CO₃²⁹⁺ as a flat trigonal pyramid: a lower bound from the local energy, built term by term

An electron moves around these fixed nuclei, with positions (x, y, z) in bohr:
  1: charge 6 at (0, 0, 0.07)
  2: charge 8 at (0.184, 0, −0.01)
  3: charge 8 at (−0.092, 0.159, −0.01)
  4: charge 8 at (−0.092, −0.159, −0.01)
E is the ground-state energy. In atomic units, without the constant repulsion between the nuclei, H = −∇²/2 + V, where V is the sum over the nuclei of −(charge)/(distance from the nucleus). Write Δ for ∇².
A variational calculation with many Gaussians gives E ≈ −134.8 (computed). The task is to prove a lower bound without a basis set.

Terms that are alike share a coefficient, and are written as sums:
  Σ is over all the nuclei
  Σ_A is over nucleus 1
  Σ_B is over nuclei 2, 3 and 4
  Σ_K is over the pairs (1, 2), (1, 3) and (1, 4), 0.20 apart
Inside a sum, a is the electron's distance from the first nucleus and b from the second. So |∇a| = 1 and Δa = 2/a, and c = ∇a·∇b is the cosine of the angle between the directions to the two nuclei. Also r² = x² + y² + z².

The local energy of φ = exp(−S) is
  W = Hφ/φ = V + ΔS/2 − |∇S|²/2.
For any state ψ, integration by parts gives ⟨ψ|H − W|ψ⟩ = ∫|∇ψ − ψ∇φ/φ|²/2 ≥ 0, so E ≥ inf W (Barta's inequality). Here S must be finite inside the region. It may have cusps, but no kink across a surface, which would add a delta function to W. W is concave in the coefficients of S, so optimizing them is a convex problem with one constraint for each configuration, and only a few constraints are active. Adding a multiple of f to S changes W at the rate Δf/2 − ∇S·∇f. It can raise the best bound by at most its coefficient times the sum of these rates, weighted by the active constraints' Lagrange multipliers. Limits are for ε → 0⁺. Where W diverges, the constraint is that its leading coefficient is not negative, and the rates are those of that coefficient. The rates use the printed coefficients. Multipliers and optimized values are only computed. The multipliers add up to 1, apart from those where W diverges, and negligible ones are left out. “Proved” means that W ≥ the bound was verified for all configurations by interval arithmetic on boxes, with 1/r as a coordinate far away, and with each pole bounded through its coefficient. Proved bounds are rounded down, and the gaps and their percentages come from the bounds and E as printed.

Start with S = α Σ_A(a) + β Σ_B(a), a product of orbitals on all the nuclei. W's poles at the nuclei must not be negative, so α ≥ 6 and β ≥ 8. But far away all the ∇a are parallel, so |∇S|² tends to at least 900, and the best bound is only −450. S needs each cusp only near its own nucleus.

Each new term comes from a scan of simple ones, with additive constants sized from the variational calculation. Every candidate in turn is added, with all the coefficients roughly optimized, and one is picked by how close its bound comes to the computed E, with a penalty for a long formula. The other candidates shown are sampled afterwards, favouring those that gain, but leaving out any that beat it or nearly tie. Pairs of the candidates shown are tried too, though some may be skipped. A pair is kept only if it looks clearly better than those tried that include the term picked and have no tiny coefficient. The search also tries dropping a term that it added earlier, or changing any additive constant in it. These tries are reported only when they are adopted.

Round 1. About 140 candidates are tried for a term γf, including these:
  f = ln(Σ(1/(0.5 + a)⁴)), for which, with m for the sum, ∇m = Σ((−4/(0.5 + a)⁵)∇a), Δm = Σ(20/(0.5 + a)⁶ − 8/(a(0.5 + a)⁵)) and Δf = Δm/m − |∇m|²/m².
  f = ln(Σ(a)), for which, with m for the sum, ∇m = Σ((1)∇a), Δm = Σ(2/a) and Δf = Δm/m − |∇m|²/m².
  f = 1/Σ(1/(0.5 + a)), for which, with m for the sum, ∇m = Σ((−1/(0.5 + a)²)∇a), Δm = Σ(2/(0.5 + a)³ − 2/(a(0.5 + a)²)) and Δf = 2|∇m|²/m³ − Δm/m².
  f = Σ_K(1/(a² + b²)), Δf = Σ_K(−12/(a² + b²)² + 8a²/(a² + b²)³ + 8b²/(a² + b²)³ + 16abc/(a² + b²)³).
  f = ln(Σ(exp(−8a))), for which, with m for the sum, ∇m = Σ((−8 exp(−8a))∇a), Δm = Σ((64 − 16/a) exp(−8a)) and Δf = Δm/m − |∇m|²/m².
  f = Σ_K(a/(a + b)), Δf = Σ_K(2/(a(a + b)) − 2(2 + c)/(a + b)² − 2a/(b(a + b)²) + 4a(1 + c)/(a + b)³).
With all the coefficients optimized again:
  f | best γ | bound
  ln(Σ(1/(0.5 + a)⁴)) | −1.7 | −145
  ln(Σ(a)) | 12 | −362
  1/Σ(1/(0.5 + a)) | 100 | −145
  Σ_K(1/(a² + b²)) | no gain (meaning under about 1% of what is left to gain)
  ln(Σ(exp(−8a))) | −1.2 | −139
  Σ_K(a/(a + b)) | no gain
Keep ln(Σ(exp(−8a))), so that S = α Σ_A(a) + β Σ_B(a) + γ ln(Σ(exp(−8a))).
With γ = −1.19, β = 1.2 and α = 0.8, E ≥ −139.6 is proved, which leaves a gap of 4.8 to the computed E.
At the optimum, the active constraints are:
  (1) (−0.096, 0, 0.105), 0.10 from nucleus 1: multiplier 0.65
  (2) (0, 0, −0.05), 0.12 from nucleus 1: multiplier 0.22
  (3) (−0.11, 0.19, −0.01), 0.036 from nucleus 3: multiplier 0.13

Round 2. About 120 candidates are tried for a term δf, including these:
  f = √(0.05 + r²), Δf = 3/√(0.05 + r²) − r²/((0.05 + r²)√(0.05 + r²)).
  f = Σ_K(ln(0.02 + ab)), Δf = Σ_K(2a/(b(0.02 + ab)) + 2b/(a(0.02 + ab)) + 2c/(0.02 + ab) − a²/(0.02 + ab)² − b²/(0.02 + ab)² − 2abc/(0.02 + ab)²).
  f = Σ_A(√(0.02 + a²)), Δf = Σ_A(3/√(0.02 + a²) − a²/((0.02 + a²)√(0.02 + a²))).
  f = ln(Σ(a)).
  f = Σ_K((a − b)³), Δf = Σ_K(−6a²/b + 30a + 6b²/a − 30b − 12ac + 12bc).
  f = 1/(1/200 + r²), Δf = 8r²/(1/200 + r²)³ − 6/(1/200 + r²)².
  f = Σ_A(√(0.005 + a²)), Δf = Σ_A(3/√(0.005 + a²) − a²/((0.005 + a²)√(0.005 + a²))).
With all the coefficients optimized again:
  f | rates at (1), (2), (3) | weighted sum | best δ | bound
  √(0.05 + r²) | 0.027, 5.1, −5.4 | 0.44 | 4.1 | −139.0
  Σ_K(ln(0.02 + ab)) | −26, 26, −17 | −13 | −0.053 | −138.7
  Σ_A(√(0.02 + a²)) | 2.5, 2.9, −6.8 | 1.4 | 1.1 | −138.1
  ln(Σ(a)) | −8.5, 17, −20 | −4.4 | −0.17 | −139.0
  Σ_K((a − b)³) | −0.092, −1.0, −2.8 | −0.64 | −2.5 | −138.4
  1/(1/200 + r²) | 4560, −18400, 2300 | −790 | no gain
  Σ_A(√(0.005 + a²)) | 2.1, 2.7, −8.0 | 0.92 | 0.86 | −138.7
Keep Σ_A(√(0.02 + a²)), so that S = α Σ_A(a) + β Σ_B(a) + γ ln(Σ(exp(−8a))) + δ Σ_A(√(0.02 + a²)).
With δ = 1.1, γ = −1.22, β = 1.17 and α = −0.08, E ≥ −138.3 is proved, which leaves a gap of 3.5.
At the optimum, the active constraints are:
  (1) (0, 0, −0.056), 0.13 from nucleus 1: multiplier 0.44
  (2) (−0.104, 0, 0.1), 0.11 from nucleus 1: multiplier 0.33
  (3) (−0.123, 0.213, −0.007), 0.062 from nucleus 3: multiplier 0.23
  (4) (ε, 0, 0.07), on nucleus 1: εW → α − 4.99γ − 6 (to three digits), multiplier 1.3

Round 3. About 110 candidates are tried for a term ηf, including these:
  f = Σ_K(1/(a² + b²)).
  f = Σ_B(a²/(0.5 + a)), Δf = Σ_B(6/(0.5 + a) − 6a/(0.5 + a)² + 2a²/(0.5 + a)³).
  f = ln(0.5 Σ_A(exp(−15a)) + Σ_B(exp(−15a))).
  f = Σ_K((a − b)³).
With all the coefficients optimized again:
  f | rates at (1), (2), (3), (4) | weighted sum | best η | bound
  Σ_K(1/(a² + b²)) | 1300, 2400, 2500, 0 | 1900 | 0.00016 | −137.9
  Σ_B(a²/(0.5 + a)) | 7.5, −0.20, −10, 0 | 0.93 | 1.2 | −137.4
  ln(0.5 Σ_A(exp(−15a)) + Σ_B(exp(−15a))) | 42, 52, −27, −12 | 14 | 0.097 | −137.1
  Σ_K((a − b)³) | −0.95, −0.080, −1.4, 0.36 | −0.30 | −0.93 | −138.0
Keep ln(0.5 Σ_A(exp(−15a)) + Σ_B(exp(−15a))), so that S = α Σ_A(a) + β Σ_B(a) + γ ln(Σ(exp(−8a))) + δ Σ_A(√(0.02 + a²)) + η ln(0.5 Σ_A(exp(−15a)) + Σ_B(exp(−15a))).
With η = 0.1, δ = 1.3, γ = −1.52, β = 0.9 and α = −0.42, E ≥ −137.3 is proved, which leaves a gap of 2.5.
At the optimum, the active constraints are:
  (1) (0, 0, −0.053), 0.12 from nucleus 1: multiplier 0.45
  (2) (−0.093, 0.16, 0.086), 0.096 from nucleus 3: multiplier 0.4
  (3) (−0.12, 0.21, 0.01), 0.062 from nucleus 3: multiplier 0.13
  (4) (0, 0, 0.081), 0.011 from nucleus 1: multiplier 0.02

Round 4. About 100 candidates are tried for a term ζf, including these:
  f = z/(0.05 + r²)², Δf = 24r²z/(0.05 + r²)⁴ − 20z/(0.05 + r²)³.
  f = Σ_K(a/(a + b)).
  f = Σ_B(√(0.005 + a²)), Δf = Σ_B(3/√(0.005 + a²) − a²/((0.005 + a²)√(0.005 + a²))).
  f = Σ_A(1/(0.05 + a²)), Δf = Σ_A(8a²/(0.05 + a²)³ − 6/(0.05 + a²)²).
  f = Σ_B(√(0.05 + a²)), Δf = Σ_B(3/√(0.05 + a²) − a²/((0.05 + a²)√(0.05 + a²))).
  f = Σ_K(1/(a² + b²)).
  f = √(0.05 + r²).
With all the coefficients optimized again:
  f | rates at (1), (2), (3), (4) | weighted sum | best ζ | bound
  z/(0.05 + r²)² | 5200, −560, −110, −5400 | 2000 | 0.00056 | −136.47
  Σ_K(a/(a + b)) | −13, −6.6, −7.4, 990 | 10 | 0.11 | −136.72
  Σ_B(√(0.005 + a²)) | 11.6, −6.29, −13.2, 3.09 | 1.0 | 0.43 | −136.76
  Σ_A(1/(0.05 + a²)) | −110, 210, 430, −1100 | 68 | 0.0026 | −136.98
  Σ_B(√(0.05 + a²)) | 10.4, −4.91, −12.6, 4.37 | 1.2 | 1.0 | −136.20
  Σ_K(1/(a² + b²)) | 1200, 2300, 2500, 84 | 1800 | 0.00023 | −136.79
  √(0.05 + r²) | 4.9, −2.3, −6.0, 3.0 | 0.57 | 2.1 | −136.33
Keep Σ_B(√(0.05 + a²)), so that S = α Σ_A(a) + β Σ_B(a) + γ ln(Σ(exp(−8a))) + δ Σ_A(√(0.02 + a²)) + η ln(0.5 Σ_A(exp(−15a)) + Σ_B(exp(−15a))) + ζ Σ_B(√(0.05 + a²)).
With ζ = 1, η = 0.1, δ = 1.7, γ = −1.602, β = 0.035 and α = −0.83, E ≥ −136.26 is proved, which leaves a gap of 1.5.
At the optimum, the active constraints are:
  (1) (0, 0, −0.046), 0.12 from nucleus 1: multiplier 0.42
  (2) (−0.09, 0.15, 0.08), 0.090 from nucleus 3: multiplier 0.38
  (3) (0, 0, 0.29), 0.22 from nucleus 1: multiplier 0.15
  (4) (−0.11, 0.18, 0), 0.029 from nucleus 3: multiplier 0.05
  (5) (ε, 0, 0.07), on nucleus 1: εW → α − 4.99γ − 11.6η − 6 (to three digits), multiplier 1.1

Round 5. About 90 candidates are tried for a term κf, including these:
  f = ln(0.05 + r²), Δf = 6/(0.05 + r²) − 4r²/(0.05 + r²)².
  f = 1/Σ(a), for which, with m for the sum, ∇m = Σ((1)∇a), Δm = Σ(2/a) and Δf = 2|∇m|²/m³ − Δm/m².
  f = Σ_B(1/(0.05 + a²)), Δf = Σ_B(8a²/(0.05 + a²)³ − 6/(0.05 + a²)²).
  f = Σ_K((a − b)³).
  f = z/√(0.02 + r²), Δf = 3r²z/((0.02 + r²)²√(0.02 + r²)) − 5z/((0.02 + r²)√(0.02 + r²)).
With all the coefficients optimized again:
  f | rates at (1), (2), (3), (4), (5) | weighted sum | best κ | bound
  ln(0.05 + r²) | 45, −15, −45, −35, 0 | 4.7 | 0.072 | −135.99
  1/Σ(a) | −24.2, 18.6, 27.2, 19.1, −2.77 | −1.1 | no gain
  Σ_B(1/(0.05 + a²)) | −370, 19, 780, −300, 0 | −46 | −0.00054 | −136.18
  Σ_K((a − b)³) | −1.1, 0.54, −0.39, −3.0, 0.36 | −0.069 | no gain
  z/√(0.02 + r²) | 71, −30, −19, −8.0, 0 | 15 | 0.030 | −135.84
Keep z/√(0.02 + r²), so that S = α Σ_A(a) + β Σ_B(a) + γ ln(Σ(exp(−8a))) + δ Σ_A(√(0.02 + a²)) + η ln(0.5 Σ_A(exp(−15a)) + Σ_B(exp(−15a))) + ζ Σ_B(√(0.05 + a²)) + κz/√(0.02 + r²).
With κ = 0.03, ζ = 0.9, η = 0.07, δ = 2.1, γ = −1.536, β = −0.007 and α = −0.84, E ≥ −135.87 is proved, which leaves a gap of 1.1.

In all, S = −0.84 Σ_A(a) − 0.007 Σ_B(a) − 1.536 ln(Σ(exp(−8a))) + 2.1 Σ_A(√(0.02 + a²)) + 0.07 ln(0.5 Σ_A(exp(−15a)) + Σ_B(exp(−15a))) + 0.9 Σ_B(√(0.05 + a²)) + 0.03z/√(0.02 + r²)
gives E ≥ −135.87. The gap is 0.79% of the binding energy, −E.